Stretching zero-point energy of vinyl hypofluorite

Consider the 6 bonds of vinyl hypofluorite (SMILES C=COF), with the dihedral F–O–C–C near 0°, leaving out all other motion: 1 is O–F (1.424 Å, a = 2.02 Å⁻¹); 2 is C–O (1.363 Å, a = 2.11 Å⁻¹); 3 is C–C (1.331 Å, a = 1.85 Å⁻¹); 4 is C–H (1.097 Å, a = 1.9 Å⁻¹); 5 is C–H (1.089 Å, a = 1.9 Å⁻¹); 6 is C–H (1.090 Å, a = 1.91 Å⁻¹). With Δrᵢ a bond's extension and aᵢ its Morse parameter, let xᵢ = aᵢΔrᵢ ∈ ℝ, pᵢ = −i∂/∂xᵢ and yᵢ = 1 − exp(−xᵢ). Wilson's kinetic matrix and B3LYP/def2-SVP force constants, rounded and without couplings under 0.4%, give symmetric matrices g and f. In cm⁻¹, H = p·gp + y·fy, with

p·gp = 7.92p₁² + 10.9p₂² + 9.62p₃² + 65.5(p₄² + p₅²) + 66.1p₆² − 2.9p₁p₂ − 6.9p₂p₃ − 3.1p₂p₄ − 5.7p₃p₄ − 5.2p₃p₅ − 4.8p₃p₆ − 5p₅p₆,
y·fy = 28700y₁² + 34200y₂² + 73400y₃² + 38800y₄² + 40400y₅² + 39700y₆² + 4500y₁y₂ + 580y₁y₃ − 1400y₁y₄ + 8200y₂y₃ + 2400y₂y₄ − 1100y₂y₅ − 340y₂y₆ + 930y₃y₄.

Bound its lowest eigenvalue E. All claims are about this model, not about experiment.

Bounds, including any figure marked "at least", are rounded outwards (lower ones down, upper ones up); within lower bounds, ε and d·η/2 are rounded up, and the bonds' energies down. The percentages below come from the printed numbers.

Uncoupled, each bond would be a Morse oscillator with energy √(gᵢᵢfᵢᵢ) − gᵢᵢ/4, in all 474.784 + 607.832 + 837.897 + 1577.802 + 1610.339 + 1603.404 = 6712.058. Since |2gᵢⱼpᵢpⱼ| ≤ ε(gᵢᵢpᵢ² + gⱼⱼpⱼ²) for ε = |gᵢⱼ|/√(gᵢᵢgⱼⱼ), and likewise for f, paying for the cross terms leaves the shares (0.843, 0.447, 0.349, 0.827, 0.858, 0.866) of the gᵢᵢ and (0.9, 0.793, 0.902, 0.937, 0.985, 0.995) of the fᵢᵢ. So E ≥ 413.6 + 362.29 + 470.62 + 1389.78 + 1481.4 + 1489.4 = 5607.09, and with one quantum in bond 2 the next level is at least 6324.36.

Completing a square with any vector field F(x) gives p·gp ≥ div F − F·g⁻¹F. Take F = N(y − η) for a matrix N with diagonal d, so that div F = Σdᵢ(1 − yᵢ), and put η = f⁻¹d/2. What remains is a quadratic form, and

E ≥ tr N − d·η/2 whenever f − Nᵀg⁻¹N ⪰ 0.

For N = diag(429.6, 430.7, 534.7, 1478.7, 1510, 1513.6) that matrix has the pivots 4730, 13800, 35400, 3110, 3310, 2.47, and E ≥ 5897.3 − 46.23. The choice N = √(gf) makes the matrix vanish. Its trace is half the sum of the harmonic frequencies 931.6, 1116.6, 1684.8, 3185.4, 3203.6, 3308.2, which before their rounding is at least 6715.07. It has d = (472.65, 586.65, 819.71, 1592.06, 1625.30, 1618.70) and η = (0.00812, 0.00715, 0.00502, 0.0204, 0.0202, 0.0204), whose unrounded values give d·η/2 ≤ 55.26.

From above, take the product of exp(−bᵢ(1 − mᵢ)xᵢ + bᵢyᵢ), with b = (60.2, 56.01, 87.35, 24.34, 24.84, 24.51) and means ⟨y⟩ = m = (0.00816, 0.00748, 0.00514, 0.0204, 0.0202, 0.0204). Its energy is 3328.89 (kinetic) + 3328.35 (variances) + 55.54 (m·fm). Ritz's method multiplies it by polynomials in y. Each distance below is to the best opposite bound, 6659.81 or 6660.00, relative to the anharmonic correction 55.26.

method | bound | distance | time
N diagonal | ≥ 5851.07 | 1460% | 30 ms
N on bonds that meet (20 entries) | ≥ 6624.7 | 64% | 40 ms
N full (36 entries) | ≥ 6659.81 | 0.34% | 10 ms
degree 0 (1 function) | ≤ 6712.8 | 96% | 40 ms
degree 2 (28 functions) | ≤ 6662.3 | 4.5% | 40 ms
degree 4 (210 functions) | ≤ 6660.11 | 0.54% | 60 ms
degree 6 (924 functions) | ≤ 6660.01 | 0.36% | 80 ms
degree 8 (3003 functions) | ≤ 6660.00 | 0.34% | 200 ms

Temple's inequality cannot start, since 6324.36 is 336 below the trial energy. So 6659.81 ≤ E ≤ 6660.00 for vinyl hypofluorite, and the uncoupled value is too high by at least 52.

Forcing some entries of N to zero, and maximizing its trace again, shows what the 5 kinds of pair with the largest |NᵢⱼNⱼᵢ| are worth; the loss is the fall in the lower bound. Couplings are relative to the geometric mean of the diagonal, and the correlation of the y's is the Ritz state's.

pairs | bonds | in g | in f | correlation | loss
(2,3) | C–O, C–C | −0.337 | 0.082 | −0.213 | 190
(3,4) | C–C, C–H | −0.114 | 0.009 | −0.057 | 110
(3,5) | C–C, C–H | −0.104 | 0 | −0.051 | 100
(3,6) | C–C, C–H | −0.095 | 0 | −0.047 | 92
(5,6) | C–H, C–H | −0.038 | 0 | −0.020 | 62

For other masses, recalculate the full N, and the Ritz value at degree 8 with b and m adapted to the new g. A deuteron on bond 4 makes g₄₄ = 35.33 and 6239.79 ≤ E ≤ 6239.98. A deuteron on bond 5 makes g₅₅ = 35.33 and 6232.80 ≤ E ≤ 6232.99. A deuteron on bond 6 makes g₆₆ = 35.61 and 6234.25 ≤ E ≤ 6234.43. In this model deuterium therefore prefers bond 5 (C–H), by at least 1.2 cm⁻¹.

Gaps and ratios use the printed bounds unless stated. Intermediate decimals and uncertified values are each rounded from full precision. The final lower bound is that of the full N, kept to eight decimals.